Raising a lower bound with T1 and T2 operators, a few at a time: 6 electrons in 5 orbitals of the molecule CC(=O)[SiH](C)F

The molecule C₃H₇FOSi (SMILES CC(=O)[SiH](C)F, with its heavy atoms numbered from the left). Bond lengths in Å: Si–C5 1.89; Si–H10 1.45. We keep 6 electrons in 5 delocalized RHF/6-31G orbitals, named by their main parts, and freeze the other 50. Filled in the mean field: 1 = σ(Si–C5) + σ(Si–H10), 2 = p(F) + σ(Si–H10), 3 = p(F) + σ(Si–C5) − σ(Si–H10). Empty: 4 = σ*(Si–C5) + σ*(Si–H10), 5 = σ*(Si–C5) − σ*(Si–H10).

Let a_p and b_p remove an up and a down electron from orbital p, and E_pq = a_p†a_q + b_p†b_q. Then H = Σ h_pq E_pq + ½ Σ (pq|rs) (E_pq E_rs − δ_qr E_ps) is defined by these rounded integrals, with h_pq = h_qp and (pq|rs) = (qp|rs) = (rs|pq). Any others are set to zero. That can drop small repulsion integrals, apart from their mean field, which we add to h. With that and the rounding, this H is only a model of the active space. Energies are in millihartree.
h11 = −2285, h22 = −2423, h33 = −2133, h44 = −1609, h55 = −1499, h12 = −24, h13 = 9, h14 = −116, h15 = 4, h23 = −86, h24 = −21, h25 = −51, h34 = −12, h35 = −59, h45 = 52
(11|11) = 453, (11|22) = 260, (11|33) = 384, (11|44) = 428, (11|55) = 364, (22|22) = 688, (22|33) = 341, (22|44) = 271, (22|55) = 304, (33|33) = 391, (33|44) = 359, (33|55) = 386, (44|44) = 439, (44|55) = 333, (55|55) = 441
(12|12) = 20, (13|13) = 127, (14|14) = 80, (15|15) = 39, (23|23) = 108, (25|25) = 28, (34|34) = 58, (35|35) = 75, (45|45) = 50
(11|13) = 34, (11|23) = −61, (11|34) = −26, (11|35) = −15, (22|13) = −15, (22|14) = 26, (22|23) = 181, (22|24) = 21, (22|25) = 58, (22|34) = 27, (22|35) = 59, (33|12) = 12, (33|13) = −26, (33|15) = 14, (33|23) = −22, (33|25) = 15, (33|35) = −27, (33|45) = −26, (44|12) = −19, (44|13) = 63, (44|15) = −22, (44|23) = −41, (44|24) = 13, (44|34) = −47, (44|45) = 15, (55|12) = 31, (55|13) = −74, (55|14) = 13, (55|15) = 31, (55|23) = −47, (55|24) = −17, (55|34) = 46, (55|35) = −33, (55|45) = −49
(12|13) = −49, (12|23) = −13, (12|34) = 22, (12|35) = −14, (12|45) = −26, (13|14) = −24, (13|15) = −28, (13|24) = 18, (13|25) = −12, (13|34) = −64, (13|35) = 33, (13|45) = 66, (14|25) = −14, (14|34) = 31, (14|35) = 35, (14|45) = −16, (15|24) = −12, (15|25) = 13, (15|34) = 31, (15|35) = −35, (15|45) = −19, (23|24) = 14, (23|25) = 29, (23|35) = 37, (23|45) = 16, (24|34) = −17, (25|35) = −21, (25|45) = −13, (34|45) = −32, (35|45) = 36

E₀ is the lowest energy of this finite-basis H for N↑ = 3 up and N↓ = 3 down electrons. Write u_p = a_p†a_p and d_p = b_p†b_p for the occupations. ⟨H⟩ is linear in the moments, the expectation values of normal-ordered products, which make up the reduced density matrices (RDMs). As H is real, we can take the state to be real, so that a product and its adjoint have the same moment. We also average every state over exchanging up and down, so that ⟨d1⟩ = ⟨u1⟩ and so on. Minimizing ⟨H⟩ over all values of the moments that meet a chosen set of necessary conditions is a semidefinite program, and gives a lower bound (the variational 2-RDM method, or bootstrap).

The N-representability conditions that we impose are:
- Sum rules: ⟨(N↑ − 3)X⟩ = ⟨(N↓ − 3)X⟩ = 0, where X is 1, a_p†a_q or b_p†b_q.
- The square O†O has ⟨O†O⟩ ≥ 0 for every real combination O of the operators in a chosen basis, so that their moment matrix ⟨A†B⟩ is positive semidefinite. It has a block for each way of changing N↑ and N↓, up to exchanging them: a†a (with b†b and 1), a†b, aa, ba, a†a†, a†b†, a and a†. Complete blocks give the P (pair), Q (hole pair) and G (particle–hole) conditions.

For a cubic operator O, the three-body terms cancel in the anticommutator {O†, O} = O†O + OO†, which we take as its square. So ⟨{O†, O}⟩ ≥ 0 is one more condition on the same moments (Erdahl). Cubic operators in the basis get blocks of their own, with entries ⟨{A†, B}⟩. The blocks are a†aa (with b†ba) and b†aa, which if complete give the T2 condition, and aaa and baa, which give T1.

This H is small enough to diagonalize, so we do that first. To make a trial state, we take the main kets of the exact lowest state, and optimize and round their amplitudes. This trial state, which we don't normalize, gives an upper bound. In its kets, pq creates the singlet pair a_p†b_q† + a_q†b_p†, and pp creates a_p†b_p†.
ψ = 1000|11 22 33⟩ − 55|11 22 55⟩ − 55|22 33 44⟩ − 47|11 22 44⟩ + 26|13 22 44⟩ + 26|13 22 45⟩ − 25|13 22 55⟩ − 22|22 33 55⟩ − 17|11 23 55⟩ − 14|11 33 55⟩ − 12|11 23 44⟩ − 9|12 33 45⟩ + 9|12 33 55⟩ + 7|22 44 55⟩ + 3|11 22 45⟩ + 3|14 22 33⟩ + 2|23 44 55⟩ + |11 22 34⟩ + |11 23 45⟩ + |11 25 44⟩ + |11 35 44⟩ − |12 33 44⟩ + |22 33 45⟩ − |22 34 55⟩ − |22 35 44⟩ + |25 33 44⟩ + |33 44 55⟩
Its energy is U ≈ −8741.234, and its correlation energy, counted from its first ket, is 21. The orbitals hold 1.99, 2.00, 1.98, 0.02 and 0.01 electrons. By the gap we mean U minus the lower bound, and by a gain or loss a rise or fall of the lower bound. We also use E₀ to judge our progress and decide when to stop.

We start with every linear and quadratic operator in the basis. The bound is then −8741.901.

At each step we look for single operators or small groups that would rule out the current minimizer, and shortlist them, mainly by cheap estimates that use ψ. We try each candidate by solving again, and keep the one that raises the bound most per operator. Those that we show or work through are picked afterwards: the winner, and a sample that favours large gains and violations. Choices are made before rounding, and ties or very near ties are broken arbitrarily. Gains, losses and computed bounds follow from the rounded gaps, so a very small gain or loss shows as zero. Moments, matrix entries, weights and other diagnostics are each rounded from unrounded values, so they can disagree in the last digits, or show as zero when small. Numbers are computed in floating point unless they are called proved. Proved bounds are rounded outwards, and the windows between them come from the printed numbers, as do percentages. By the minimizer we mean the optimal moments, taken near their analytic centre if they aren't unique.

The dual solution is a certificate: it writes ⟨H⟩ as the bound plus nonnegative terms, such as weighted squares. A term's slack is its value in ψ, so the slacks add up to the gap and show where the bound, or ψ, falls short. In a tight certificate, an operator's square can therefore have a large weight only if the operator nearly annihilates ψ. A certificate's split into squares isn't unique, so squares that we quote in different places can come from different splits. If a square averages to −v at the minimizer, forcing it up to zero should raise the bound by about kv²/2, where k is its stiffness. A new operator often gains more than that, since it allows other squares too. One extra solve gives the stiffness of every square: 1/k = gᵀ(∇²Φ)⁻¹g, where g is the gradient of that average with respect to the independent moments, and Φ = −μ Σ log det is the interior-point solver's barrier, summed over the blocks and scalar inequalities, at the central path's point with μ = gap/200.

Step 1. The gap is 0.667. We try 14 candidates, and show 8.
Terms with most slack, taking at most one from each block: the square of a1†a3 + b1†b3 + 0.85 a4†a5 − 1.05 + … with weight 100 has 0.25.
add | lowest eigenvector of the enlarged matrix | eigenvalue −v | eigenvector's square in ψ | k | kv²/2 | gain
b4†a4a1, b4†a4a3, b4†a5a3, b5†a5a1, b5†a4a3 | 0.5 b5†a4a3 + 0.5 b5†a5a1 − 0.5 b4†a4a1 + 0.5 b4†a4a3 + … | −0.00054 | 0.00026 | 900000 | 0.13 | 0.142
b4†a4a1, b4†a4a3, b5†a5a1, b5†a4a3 | 0.6 b5†a5a1 − 0.6 b4†a4a1 + 0.5 b5†a4a3 + 0.3 b4†a4a3 | −0.00048 | 0.00025 | 750000 | 0.086 | 0.111
b4†a5a1, b4†a4a3, b5†a5a1, b5†a5a2, b5†a5a3 | 0.6 b4†a4a3 + 0.5 b4†a5a1 − 0.4 b5†a5a3 − 0.3 b5†a5a1 + … | −0.00054 | 0.00010 | 1000000 | 0.15 | 0.164
b4†a5a1, b4†a4a3, b5†a5a2, b5†a4a3, b5†a5a3 | 0.7 b4†a4a3 − 0.5 b5†a5a3 + 0.5 b4†a5a1 + 0.3 b5†a5a2 + … | −0.00053 | 0.00011 | 1000000 | 0.14 | 0.164
b4†a4a3, b5†a5a1, b5†a4a3 | 0.9 b5†a5a1 + 0.4 b5†a4a3 + 0.3 b4†a4a3 | −0.00033 | 0.00014 | 810000 | 0.044 | 0.056
b4†a5a4 | b4†a5a4 | −0.000029 | 0.000011 | 1200000 | 0.001 | 0.001
b1a4a1, b3a5a1, b1a4a3, b3a4a3, b1a5a3 | 0.7 b3a4a3 − 0.5 b1a4a1 + 0.4 b1a4a3 + 0.3 b3a5a1 + … | −0.00044 | 0.00037 | 860000 | 0.083 | 0.093
b5a4a1, b4a5a1, b5a5a1, b4a4a2, b4a4a3 | 0.7 b4a5a1 + 0.5 b5a4a1 + 0.5 b4a4a3 + 0.2 b5a5a1 + … | −0.00050 | 0.00010 | 840000 | 0.11 | 0.128
We keep b4†a5a1, b4†a4a3, b5†a5a1, b5†a5a2 and b5†a5a3. Since b4†a5a1 takes an electron from the nearly empty orbital 5, and its adjoint puts an electron into the nearly full orbital 1, both nearly annihilate ψ, and its square averages to only 0.0081 there. The new certificate has b4†a5a1 in the square of b4†a4a3 + 0.83 b4†a5a1 − 0.67 b5†a5a3 − 0.63 b5†a5a1 + …, with weight 175, and its cross terms with b4†a5a1 supply 195 of the coefficient 264 of ⟨a1†b5†b4a3⟩ in ⟨H⟩.

Step 2. The gap is 0.503. We try 25 candidates, and show 8.
The minimizer has ⟨u4d5⟩ = 0.0026 (0.0016 in ψ) and ⟨u1u4⟩ = 0.0031 (0.0039 in ψ). For A = b5†a5a1, B = b5†a4a1 and C = b4†a5a1,
⟨{A†, A}⟩ = ⟨u5⟩ + ⟨u1u5⟩ − ⟨u1d5⟩ − ⟨u5d5⟩ = 0.00126
⟨{A†, B}⟩ = ⟨u1a4†a5⟩ − ⟨d5a4†a5⟩ = 0.00132, ⟨{B†, B}⟩ = ⟨u5⟩ + ⟨u1u4⟩ − ⟨u1d5⟩ − ⟨u4d5⟩ = 0.00306
⟨{A†, C}⟩ = ⟨a4†a5⟩ − ⟨d1a4†a5⟩ − ⟨d5a4†a5⟩ = 0.00105, ⟨{B†, C}⟩ = −⟨a4†b4†b5a5⟩ = −0.00288, ⟨{C†, C}⟩ = ⟨u4⟩ + ⟨u1u5⟩ − ⟨u1d4⟩ − ⟨u4d5⟩ = 0.0076
So O = A − 0.8B − 0.4C has ⟨{O†, O}⟩ = −0.00036, against 0.00050 in ψ.
Adding b5†a4a1 would give the enlarged matrix the lowest eigenvalue −0.00026, whose eigenvector's square has stiffness 510000, which suggests a gain of 0.017. It gains 0.034.
Other candidates:
add | eigenvector | −v | in ψ | k | kv²/2 | gain
b2†a5a4 | 0.6 b4†a4a3 + 0.5 b4†a5a1 − 0.4 b5†a5a3 − 0.006 b2†a5a4 + … | −0.000032 | 0.000067 | 19000000 | 0.010 | 0.013
b4†a4a1 | 0.7 b4†a4a1 + 0.4 b5†a5a1 − 0.3 b5†a5a3 + 0.3 b4†a5a1 + … | −0.00021 | 0.000034 | 1300000 | 0.029 | 0.037
b4†a4a1, b5†a4a1 | 0.6 b4†a4a1 + 0.5 b5†a4a1 + 0.5 b4†a5a1 + 0.2 b4†a4a3 + … | −0.00051 | 0.00025 | 520000 | 0.068 | 0.112
b4†a4a2 | 0.6 b4†a4a2 + 0.5 b5†a5a3 − 0.4 b4†a5a1 − 0.4 b4†a4a3 + … | −0.000062 | 0.000067 | 2200000 | 0.004 | 0.008
b5†a4a1, b5†a4a3 | 0.7 b5†a4a1 + 0.5 b4†a5a1 + 0.4 b5†a4a3 − 0.3 b5†a5a3 + … | −0.00057 | 0.00026 | 520000 | 0.084 | 0.125
b5†a5a4 | 0.6 b4†a4a3 + 0.4 b4†a5a1 + 0.4 b5†a5a4 − 0.4 b5†a5a1 + … | −0.000036 | 0.000055 | 2100000 | 0.001 | 0.004
b2a5a4, b3a5a4 | 0.9 b3a5a4 − 0.3 b2a5a4 | −0.00016 | 0.000004 | 720000 | 0.009 | 0.009
We keep b5†a4a1 and b5†a4a3. Since b5†a4a3 takes an electron from the nearly empty orbital 4, and its adjoint takes an electron from the nearly empty orbital 5, both nearly annihilate ψ, and its square averages to only 0.0077 there. The new certificate has b5†a4a3 in the square of b5†a5a3 − 0.98 b4†a5a1 − 0.84 b4†a4a3 − 0.82 b5†a4a3 − 0.69 b5†a4a1 + …, with weight 130, and its cross terms with b5†a4a3 supply −148 of the coefficient −296 of ⟨d5a1†a3⟩ in ⟨H⟩.

Step 3. The gap is 0.378. We try 29 candidates, and show 6.
Slack in each block or other part of the certificate, leaving out any that rounds to zero: a†a 0.123, a†b 0.037, ba 0.039, a†a† 0.033, a†b† 0.062, b†aa 0.084.
Terms with most slack: the square of b4†a5a1 − 0.95 b5†a5a3 + 0.9 b4†a4a3 + 0.68 b5†a4a3 + … with weight 173 has 0.07; the square of a1†a3 + b1†b3 + 0.99 a2†a3 − 1.98 + … with weight 24 has 0.06; the square of b4a4 − 0.9 b5a5 + 0.66 b5a4 + 0.66 b4a5 + … with weight 140 has 0.024.
The minimizer has ⟨u4⟩ = 0.0088 (0.0083 in ψ). For A = b3a5a4 and B = b2a5a4,
⟨{A†, A}⟩ = 1 − ⟨u3⟩ − ⟨u4⟩ − ⟨u5⟩ + ⟨u3d4⟩ + ⟨u3d5⟩ + ⟨u4u5⟩ = 0.00002
⟨{A†, B}⟩ = −⟨a2†a3⟩ + ⟨d4a2†a3⟩ + ⟨d5a2†a3⟩ = 0.00024, ⟨{B†, B}⟩ = 1 − ⟨u2⟩ − ⟨u4⟩ − ⟨u5⟩ + ⟨u2d4⟩ + ⟨u2d5⟩ + ⟨u4u5⟩ = 0.00045
So O = A − 0.4B has ⟨{O†, O}⟩ = −0.00010, against 0.000005 in ψ.
Adding b2a5a4 and b3a5a4 would give eigenvalue −0.000087 and stiffness 990000, so we expect 0.004. They gain 0.004, though neither helps alone.
Other candidates:
add | eigenvector | −v | in ψ | k | kv²/2 | gain
b1†a5a4 | 0.8 b5†a4a1 + 0.5 b5†a4a3 + 0.4 b4†a5a1 − 0.03 b1†a5a4 + … | −0.00024 | 0.00012 | 1200000 | 0.035 | 0.046
b2†a5a3 | 0.5 b4†a5a1 − 0.5 b5†a5a3 + 0.4 b4†a4a3 − 0.05 b2†a5a3 + … | −0.0000079 | 0.000076 | 37000000 | 0.001 | 0.004
b4†a4a2 | 0.6 b4†a4a2 − 0.4 b4†a5a1 + 0.4 b5†a5a3 − 0.3 b4†a4a3 + … | −0.00014 | 0.000055 | 2100000 | 0.021 | 0.022
b5†a3a1 | 0.8 b5†a5a1 + 0.5 b5†a4a3 + 0.2 b5†a4a1 + 0.002 b5†a3a1 + … | −0.0000059 | 0.00011 | 9800000 | <0.001 | 0.001
b5†a4a2 | 0.8 b5†a5a1 + 0.5 b5†a4a3 + 0.2 b5†a4a1 − 0.1 b5†a4a2 + … | −0.00013 | 0.000034 | 6700000 | 0.057 | 0.036
We keep b1†a5a4.

Step 4. The gap is 0.332. We try 28 candidates, and show 8.
The minimizer has ⟨u4d5⟩ = 0.0020 (0.0016 in ψ) and ⟨u5d5⟩ = 0.00593 (0.00567 in ψ). For A = b5†a5a4, B = b5†a5a1, C = b5†a4a3 and D = b5†a4a1,
⟨{A†, A}⟩ = ⟨u5⟩ + ⟨u4u5⟩ − ⟨u4d5⟩ − ⟨u5d5⟩ = −0.00004
⟨{A†, B}⟩ = ⟨u5a1†a4⟩ − ⟨d5a1†a4⟩ = 0.00009, ⟨{B†, B}⟩ = ⟨u5⟩ + ⟨u1u5⟩ − ⟨u1d5⟩ − ⟨u5d5⟩ = 0.00140
⟨{A†, C}⟩ = −⟨u4a3†a5⟩ + ⟨d5a3†a5⟩ = 0.00010, ⟨{B†, C}⟩ = ⟨a1†a5†a4a3⟩ = −0.00293, ⟨{C†, C}⟩ = ⟨u5⟩ + ⟨u3u4⟩ − ⟨u3d5⟩ − ⟨u4d5⟩ = 0.00763
⟨{A†, D}⟩ = −⟨u4a1†a5⟩ + ⟨d5a1†a5⟩ = 0.00003, ⟨{B†, D}⟩ = ⟨u1a4†a5⟩ − ⟨d5a4†a5⟩ = 0.00124, ⟨{C†, D}⟩ = ⟨u4a1†a3⟩ − ⟨d5a1†a3⟩ = −0.00461, ⟨{D†, D}⟩ = ⟨u5⟩ + ⟨u1u4⟩ − ⟨u1d5⟩ − ⟨u4d5⟩ = 0.0041
So O = A − 0.6B − 0.4C − 0.2D has ⟨{O†, O}⟩ = −0.00020, against 0.000083 in ψ.
Adding b5†a5a4 would give eigenvalue −0.00018 and stiffness 1100000, so we expect 0.018. It gains 0.022.
Other candidates:
add | eigenvector | −v | in ψ | k | kv²/2 | gain
b1†a5a1 | 0.6 b4†a4a3 − 0.5 b5†a5a3 − 0.4 b5†a4a1 + 0.05 b1†a5a1 + … | −0.0000065 | 0.000034 | 28000000 | 0.001 | 0.002
b2†a5a4 | 0.6 b5†a5a1 − 0.5 b4†a4a3 − 0.5 b4†a5a1 + 0.007 b2†a5a4 + … | −0.000040 | 0.000043 | 14000000 | 0.011 | 0.018
b3†a5a4 | 0.6 b5†a5a3 − 0.5 b4†a4a3 − 0.5 b4†a5a1 + 0.007 b3†a5a4 + … | −0.000023 | 0.000041 | 20000000 | 0.005 | 0.011
b4†a4a2 | 0.6 b4†a4a2 + 0.4 b5†a5a3 − 0.4 b4†a5a1 − 0.4 b4†a4a3 + … | −0.00010 | 0.000041 | 2500000 | 0.013 | 0.018
b4†a5a2 | 0.6 b5†a4a3 + 0.5 b5†a4a1 + 0.4 b5†a5a1 + 0.2 b4†a5a2 + … | −0.000074 | 0.000059 | 14000000 | 0.038 | 0.031
b5†a4a2 | 0.7 b5†a5a1 + 0.5 b5†a4a3 + 0.4 b5†a4a1 − 0.1 b5†a4a2 + … | −0.00013 | 0.000027 | 7400000 | 0.063 | 0.047
b5a2a1, b5a3a1 | 0.9 b5a3a1 − 0.3 b5a2a1 | −0.0000072 | 0.000063 | 1900000 | <0.001 | 0.000
We keep b5†a4a2. The new certificate has b5†a4a2 in the square of b5†a4a3 + 0.94 b5†a5a1 + 0.87 b5†a4a1 − 0.22 b5†a4a2 + …, with weight 202, and its cross terms with b5†a4a2 supply −89 of the coefficient −96 of ⟨u4a2†a3⟩ in ⟨H⟩.

Step 5. The gap is 0.285. We try 30 candidates, and show 10.
The minimizer has ⟨u5d5⟩ = 0.00590 (0.00567 in ψ) and ⟨u4d5⟩ = 0.0019 (0.0016 in ψ). For A = b5†a5a3, B = b4†a5a1, C = b4†a4a2 and D = b5†a4a3,
⟨{A†, A}⟩ = ⟨u5⟩ + ⟨u3u5⟩ − ⟨u3d5⟩ − ⟨u5d5⟩ = 0.001468
⟨{A†, B}⟩ = −⟨a1†b5†b4a3⟩ = 0.002966, ⟨{B†, B}⟩ = ⟨u4⟩ + ⟨u1u5⟩ − ⟨u1d4⟩ − ⟨u4d5⟩ = 0.00805
⟨{A†, C}⟩ = 0, ⟨{B†, C}⟩ = ⟨a1†a5†a4a2⟩ = 0.00121, ⟨{C†, C}⟩ = ⟨u4⟩ + ⟨u2u4⟩ − ⟨u2d4⟩ − ⟨u4d4⟩ = 0.00151
⟨{A†, D}⟩ = ⟨u3a4†a5⟩ − ⟨d5a4†a5⟩ = 0.001340, ⟨{B†, D}⟩ = 0, ⟨{C†, D}⟩ = −⟨a2†b5†b4a3⟩ = 0.00031, ⟨{D†, D}⟩ = ⟨u5⟩ + ⟨u3u4⟩ − ⟨u3d5⟩ − ⟨u4d5⟩ = 0.00765
So O = A − 0.4B + 0.4C − 0.2D has ⟨{O†, O}⟩ = −0.000042, against 0.000066 in ψ.
Adding b4†a4a2 would give eigenvalue −0.000089 and stiffness 2300000, so we expect 0.009. It gains 0.014.
Other candidates:
add | eigenvector | −v | in ψ | k | kv²/2 | gain
b1†a4a1 | 0.8 b4†a4a3 − 0.4 b5†a5a1 + 0.2 b4†a5a1 + 0.05 b1†a4a1 + … | −0.0000067 | 0.000025 | 25000000 | 0.001 | 0.001
b1†a4a3 | 0.8 b4†a4a3 + 0.4 b5†a5a3 − 0.3 b5†a4a1 − 0.04 b1†a4a3 + … | −0.0000090 | 0.000014 | 13000000 | 0.001 | 0.001
b2†a5a2 | 0.8 b5†a5a1 − 0.4 b4†a5a1 − 0.3 b5†a4a1 − 0.1 b2†a5a2 + … | −0.0000059 | 0.000056 | 19000000 | <0.001 | 0.001
b2†a5a4 | 0.5 b4†a5a1 − 0.4 b5†a5a3 + 0.4 b4†a4a3 − 0.007 b2†a5a4 + … | −0.000050 | 0.000057 | 19000000 | 0.024 | 0.023
b3†a4a1 | 0.8 b4†a4a3 + 0.3 b4†a5a1 − 0.3 b5†a5a1 + 0.08 b3†a4a1 + … | −0.000018 | 0.000032 | 16000000 | 0.003 | 0.005
b4†a5a4 | 0.7 b4†a5a4 + 0.5 b5†a4a1 + 0.4 b5†a4a3 + 0.3 b5†a5a1 + … | −0.000081 | 0.000020 | 1800000 | 0.006 | 0.011
b5†a3a1 | 0.8 b5†a5a1 + 0.4 b5†a4a3 + 0.2 b5†a4a1 + 0.003 b5†a3a1 + … | −0.000011 | 0.000027 | 24000000 | 0.001 | 0.003
b5†a3a2 | 0.7 b5†a5a3 − 0.4 b4†a5a1 − 0.3 b5†a5a2 − 0.003 b5†a3a2 + … | −0.0000059 | 0.000045 | 43000000 | 0.001 | 0.002
b5†a5a4 | 0.7 b5†a5a4 − 0.3 b5†a5a1 − 0.3 b5†a5a3 + 0.3 b4†a4a3 + … | −0.00016 | 0.000014 | 1300000 | 0.017 | 0.022
We keep b2†a5a4. The new certificate has b2†a5a4 in the square of b5†a5a3 − 0.98 b4†a5a1 − 0.64 b4†a4a3 + 0.01 b2†a5a4 + …, with weight 195.

Step 6. The gap is 0.262. We try 30 candidates, and show 6.
Terms with most slack: the square of a3†a4 + b3†b4 − 0.65 a1†a3 + 1.27 + … with weight 38 has 0.039; the square of b4†a5a1 − b5†a5a3 + 0.73 b5†a4a1 + 0.73 b5†a4a3 + … with weight 194 has 0.030; the square of a2†b2† + 0.33 a2†b3† + 0.33 a3†b2† + 0.22 a3†b3† + … with weight 703 has 0.017.
The minimizer has ⟨u4d5⟩ = 0.0019 (0.0016 in ψ) and ⟨u5d5⟩ = 0.00591 (0.00567 in ψ). For A = b5†a5a4, B = b5†a5a1, C = b5†a4a3 and D = b5†a4a1,
⟨{A†, A}⟩ = ⟨u5⟩ + ⟨u4u5⟩ − ⟨u4d5⟩ − ⟨u5d5⟩ = 0.000007
⟨{A†, B}⟩ = ⟨u5a1†a4⟩ − ⟨d5a1†a4⟩ = 0.000090, ⟨{B†, B}⟩ = ⟨u5⟩ + ⟨u1u5⟩ − ⟨u1d5⟩ − ⟨u5d5⟩ = 0.00151
⟨{A†, C}⟩ = −⟨u4a3†a5⟩ + ⟨d5a3†a5⟩ = 0.00017, ⟨{B†, C}⟩ = ⟨a1†a5†a4a3⟩ = −0.00295, ⟨{C†, C}⟩ = ⟨u5⟩ + ⟨u3u4⟩ − ⟨u3d5⟩ − ⟨u4d5⟩ = 0.0077
⟨{A†, D}⟩ = −⟨u4a1†a5⟩ + ⟨d5a1†a5⟩ = −0.00002, ⟨{B†, D}⟩ = ⟨u1a4†a5⟩ − ⟨d5a4†a5⟩ = 0.00131, ⟨{C†, D}⟩ = ⟨u4a1†a3⟩ − ⟨d5a1†a3⟩ = −0.00461, ⟨{D†, D}⟩ = ⟨u5⟩ + ⟨u1u4⟩ − ⟨u1d5⟩ − ⟨u4d5⟩ = 0.0041
So O = A − 0.5B − 0.3C − 0.2D has ⟨{O†, O}⟩ = −0.00012, against 0.000040 in ψ.
Adding b5†a5a4 would give eigenvalue −0.00015 and stiffness 1200000, so we expect 0.014. It gains 0.020.
Other candidates:
add | eigenvector | −v | in ψ | k | kv²/2 | gain
b1†a3a1 | 0.6 b5†a5a1 + 0.4 b5†a5a3 + 0.3 b5†a4a3 + 0.2 b1†a3a1 + … | −0.0000094 | 0.000034 | 14000000 | 0.001 | 0.002
b2†a4a1 | 0.7 b5†a5a3 + 0.5 b4†a4a3 − 0.3 b5†a4a1 − 0.07 b2†a4a1 + … | −0.0000088 | 0.000019 | 21000000 | 0.001 | 0.003
b2†a5a3 | 0.8 b5†a5a3 − 0.4 b4†a5a1 + 0.4 b5†a5a1 + 0.08 b2†a5a3 + … | −0.000022 | 0.000040 | 17000000 | 0.004 | 0.008
b3†a5a4 | 0.6 b5†a5a3 − 0.5 b4†a4a3 + 0.4 b5†a4a1 + 0.005 b3†a5a4 + … | −0.000012 | 0.000017 | 24000000 | 0.002 | 0.004
b4†a4a2 | 0.6 b4†a4a2 + 0.5 b5†a5a3 − 0.4 b4†a5a1 − 0.4 b4†a4a3 + … | −0.000091 | 0.000033 | 2400000 | 0.010 | 0.015
We keep b5†a5a4.

Step 7. The gap is 0.242. We try 30 candidates, and show 7.
Slack by part: a†a 0.074, a†b 0.033, ba 0.015, a†a† 0.020, a†b† 0.052, b†aa 0.048.
The minimizer has ⟨u5d5⟩ = 0.00590 (0.00567 in ψ) and ⟨u4d5⟩ = 0.0019 (0.0016 in ψ). For A = b5†a5a3, B = b4†a5a1, C = b5†a5a1 and D = b4†a4a2,
⟨{A†, A}⟩ = ⟨u5⟩ + ⟨u3u5⟩ − ⟨u3d5⟩ − ⟨u5d5⟩ = 0.001468
⟨{A†, B}⟩ = −⟨a1†b5†b4a3⟩ = 0.002965, ⟨{B†, B}⟩ = ⟨u4⟩ + ⟨u1u5⟩ − ⟨u1d4⟩ − ⟨u4d5⟩ = 0.00805
⟨{A†, C}⟩ = ⟨u5a1†a3⟩ − ⟨d5a1†a3⟩ = 0.000014, ⟨{B†, C}⟩ = ⟨a4†a5⟩ − ⟨d1a4†a5⟩ − ⟨d5a4†a5⟩ = 0.001451, ⟨{C†, C}⟩ = ⟨u5⟩ + ⟨u1u5⟩ − ⟨u1d5⟩ − ⟨u5d5⟩ = 0.00153
⟨{A†, D}⟩ = 0, ⟨{B†, D}⟩ = ⟨a1†a5†a4a2⟩ = 0.001178, ⟨{C†, D}⟩ = 0, ⟨{D†, D}⟩ = ⟨u4⟩ + ⟨u2u4⟩ − ⟨u2d4⟩ − ⟨u4d4⟩ = 0.00149
So O = A − 0.5B + 0.5C + 0.4D has ⟨{O†, O}⟩ = −0.000046, against 0.000050 in ψ.
Adding b4†a4a2 would give eigenvalue −0.00011 and stiffness 2700000, so we expect 0.016. It gains 0.022.
Gains from other candidates: b1†a5a1 → 0.003; b2†a5a3 → 0.008; b4†a4a2, b4†a5a3 and b4†a5a4 → 0.045; b4†a5a3 → 0.007; b4†a5a4 → 0.005; b5†a3a2 → 0.002.
We keep b4†a4a2. The new certificate has b4†a4a2 in the square of b4†a5a1 − 0.94 b5†a5a3 + 0.7 b4†a4a3 − 0.62 b4†a4a2 + 0.34 b5†a4a3 + …, with weight 134, and its cross terms with b4†a4a2 supply 57 of the coefficient 64 of ⟨a2†b5†b4a3⟩ in ⟨H⟩.

Step 8. The gap is 0.220. We try 30 candidates, and show 9.
add | eigenvector | −v | in ψ | k | kv²/2 | gain
b1†a5a1, b2†a4a1, b3†a5a3 | 0.6 b5†a5a3 − 0.5 b4†a5a1 + 0.4 b5†a5a1 − 0.3 b1†a5a1 + … | −0.000069 | 0.000067 | 1900000 | 0.005 | 0.011
b1†a5a1, b3†a5a3 | 0.5 b5†a5a3 − 0.5 b4†a5a1 + 0.4 b5†a5a1 − 0.4 b4†a4a3 + … | −0.000052 | 0.000069 | 2800000 | 0.004 | 0.009
b1†a5a2 | 0.5 b5†a5a1 − 0.5 b5†a5a4 + 0.4 b5†a5a2 − 0.06 b1†a5a2 + … | −0.0000068 | 0.000024 | 20000000 | <0.001 | 0.002
b2†a5a1 | 0.5 b5†a5a3 − 0.5 b4†a5a1 − 0.4 b5†a5a4 + 0.04 b2†a5a1 + … | −0.0000059 | 0.000033 | 71000000 | 0.001 | 0.003
b3†a4a2 | 0.6 b5†a5a1 + 0.5 b4†a4a2 + 0.4 b5†a5a2 − 0.03 b3†a4a2 + … | −0.0000038 | 0.000020 | 31000000 | <0.001 | 0.001
b3†a5a4 | 0.5 b4†a4a3 − 0.5 b5†a5a3 − 0.4 b5†a5a4 − 0.008 b3†a5a4 + … | −0.000027 | 0.000020 | 13000000 | 0.005 | 0.008
b4†a5a2 | 0.6 b5†a5a2 + 0.5 b5†a5a1 + 0.4 b4†a4a3 − 0.1 b4†a5a2 + … | −0.000013 | 0.000026 | 11000000 | 0.001 | 0.002
b4†a5a3 | 0.5 b5†a5a3 − 0.5 b4†a4a3 − 0.4 b4†a5a1 + 0.3 b4†a5a3 + … | −0.000048 | 0.000027 | 5600000 | 0.006 | 0.012
b4†a5a4 | 0.7 b4†a5a4 − 0.4 b4†a5a1 − 0.3 b4†a4a3 + 0.3 b5†a5a1 + … | −0.00012 | 0.000023 | 680000 | 0.005 | 0.007
We keep b4†a5a3. The new certificate has b4†a5a3 in the square of b4†a4a3 − 0.84 b5†a5a3 + 0.77 b4†a5a1 − 0.27 b4†a5a3 + …, with weight 194, and its cross terms with b4†a5a3 supply 81 of the coefficient 252 of ⟨d4a1†a3⟩ in ⟨H⟩.

Step 9. The gap is 0.208. We try 30 candidates, and show 10.
add | eigenvector | −v | in ψ | k | kv²/2 | gain
b1†a5a1, b3†a5a3 | 0.5 b4†a5a1 − 0.5 b5†a5a3 − 0.5 b5†a5a1 + 0.3 b4†a4a3 + … | −0.000075 | 0.000068 | 2100000 | 0.006 | 0.014
b1†a4a3, b3†a5a1, b3†a5a3 | 0.5 b5†a5a1 − 0.5 b4†a4a3 − 0.4 b4†a5a1 − 0.3 b3†a5a3 + … | −0.000083 | 0.000079 | 2200000 | 0.008 | 0.016
b1†a5a3 | 0.5 b5†a5a3 − 0.5 b4†a5a1 + 0.5 b5†a5a4 − 0.04 b1†a5a3 + … | −0.0000042 | 0.000035 | 46000000 | <0.001 | 0.002
b2†a5a3 | 0.8 b5†a5a3 − 0.5 b4†a5a1 − 0.3 b5†a5a2 + 0.07 b2†a5a3 + … | −0.000016 | 0.000028 | 17000000 | 0.002 | 0.006
b3†a4a1 | 0.8 b4†a4a3 + 0.4 b4†a5a1 − 0.2 b5†a5a1 + 0.08 b3†a4a1 + … | −0.000016 | 0.000026 | 15000000 | 0.002 | 0.005
b3†a4a2 | 0.6 b5†a5a1 + 0.5 b4†a4a2 + 0.4 b5†a5a2 − 0.04 b3†a4a2 + … | −0.0000048 | 0.000021 | 27000000 | <0.001 | 0.001
b3†a5a2 | 0.6 b5†a5a3 − 0.5 b5†a5a1 + 0.4 b5†a5a4 − 0.04 b3†a5a2 + … | −0.0000068 | 0.000018 | 13000000 | <0.001 | 0.001
b4†a2a1 | 0.6 b4†a4a2 + 0.6 b5†a5a2 + 0.3 b5†a5a3 + 0.003 b4†a2a1 + … | −0.0000070 | 0.0000060 | 40000000 | 0.001 | 0.002
b4†a5a4 | 0.7 b4†a5a4 − 0.4 b4†a5a1 + 0.3 b5†a5a1 − 0.3 b4†a4a3 + … | −0.00013 | 0.000027 | 760000 | 0.006 | 0.011
b5†a3a1 | 0.6 b5†a5a1 + 0.5 b5†a4a3 + 0.4 b5†a4a1 + 0.003 b5†a3a1 + … | −0.0000070 | 0.000023 | 21000000 | 0.001 | 0.002
We keep b4†a5a4. The new certificate has b4†a5a4 in the square of b5†a5a1 + 0.73 b5†a5a4 + 0.73 b4†a5a4 − 0.62 b4†a5a1 + …, with weight 71, and its cross terms with b4†a5a4 supply −75 of the coefficient −196 of ⟨d5a4†a5⟩ in ⟨H⟩.

Step 10. The gap is 0.197. We try 38 candidates, and show 6.
Gains from some candidates: b1†a4a1, b3†a5a1 and b3†a5a3 → 0.009; b1†a5a1 and b3†a5a3 → 0.010; b2†a5a3 → 0.005; b3†a4a1 → 0.005; b5†a2a1 → 0.001; b5†a3a1 → 0.002.
A larger group can help where its members can't. So when progress is slow, we may also add many of a block's operators at once, and repeatedly drop those that the certificate needs least. Of the groups along the way that are small enough for one step (never over 14) and keep over 15% of the gain that the pruning starts with, we take the one that gains most per operator. Blocks that are hardly violated or lack fewer than four operators are left out. A dash means that the operators added gain too little to be worth pruning, or that pruning left no such group. In block a†aa the pruning starts from only 64 of the missing operators.
block | lowest eigenvalue if complete | missing operators | gain from all | group left by pruning | its gain | per operator
a†aa | −0.00053 | 175 | 0.179 | – | – | –
b†aa | −0.00032 | 36 | 0.170 | b1†a4a2, b1†a5a2, b1†a4a3, b1†a5a3, b2†a5a1, b3†a4a1, b3†a5a1, b3†a5a2, b3†a5a3, b4†a2a1, b4†a3a1, b5†a2a1, b5†a3a1, b5†a3a2 | 0.080 | 0.0057
baa | −0.00030 | 50 | 0.159 | b1a2a1, b2a2a1, b1a3a1, b5a4a1, b4a5a1, b5a5a1, b2a3a2, b3a3a2, b4a4a2, b5a4a2, b5a5a2, b4a4a3, b5a5a3 | 0.048 | 0.0037
We keep b1†a4a2, b1†a5a2, b1†a4a3, b1†a5a3, b2†a5a1, b3†a4a1, b3†a5a1, b3†a5a2, b3†a5a3, b4†a2a1, b4†a3a1, b5†a2a1, b5†a3a1 and b5†a3a2.

With 28 operators added, the bound is −8741.351 and the gap is 0.117. We stop here to keep the program small.

To judge what completing one block would gain, we can add up kv²/2 over the negative eigenvectors that it would have at the last minimizer:
block | lowest eigenvalue | Σ kv²/2 | gain
a†aa | −0.00022 | 0.44 | 0.099
b†aa | −0.00014 | 0.089 | 0.090
aaa | 0 | 0 | 0.000
baa | −0.00016 | 0.079 | 0.083
Completing every cubic block would leave a gap of 0.018.

Call an orbital full if it holds over 1.5 electrons in ψ, empty if under 0.5, and otherwise half-full. This is what the bound loses when a whole class of operators is taken out of the basis, leaving aside the constant and any linear operators:
takes electrons from | puts them into | operators | loss
empty, full | full | 9 | 0.072
empty, empty | full | 2 | 0.053
full, full | empty | 5 | 0.044
empty, full | empty | 10 | 0.310
empty, empty | empty | 2 | 0.031

The sum-of-squares certificate for the conditions that we chose, rounded to rational numbers and verified in exact arithmetic, proves E₀ ≥ −8741.352. These are some of its main squares:
weight | operator | slack
333 | b5†a5a4 − 0.22 b5†a5a3 + 0.17 b4†a5a4 − 0.14 b3†a5a2 + … | 0.004
273 | b4†a5a1 − 0.82 b5†a5a3 + 0.61 b4†a4a3 − 0.43 b4†a4a2 + … | 0.025
234 | b5†a4a1 + 0.71 b5†a4a3 − 0.67 b4†a4a3 + 0.25 b4†a5a3 + … | 0.011
202 | b3†a5a2 − 0.56 b1†a5a2 − 0.53 b5†a5a3 + 0.51 b1†a4a2 + … | 0.006
80 | b1†a5a3 + 0.68 b3†a5a1 + 0.44 b3†a5a3 − 0.36 b4†a4a2 + … | 0.002
72 | b5†a5a2 + 0.87 b4†a4a2 + 0.76 b4†a4a3 + 0.54 b5†a5a1 + … | 0.002

With the trial state, we have proved −8741.352 ≤ E₀ ≤ −8741.233, a window of 0.119, or 0.57% of ψ's correlation energy. Our earlier diagonalization gave E₀ ≈ −8741.252, so the lower bound is off by 0.100 and the upper by 0.019.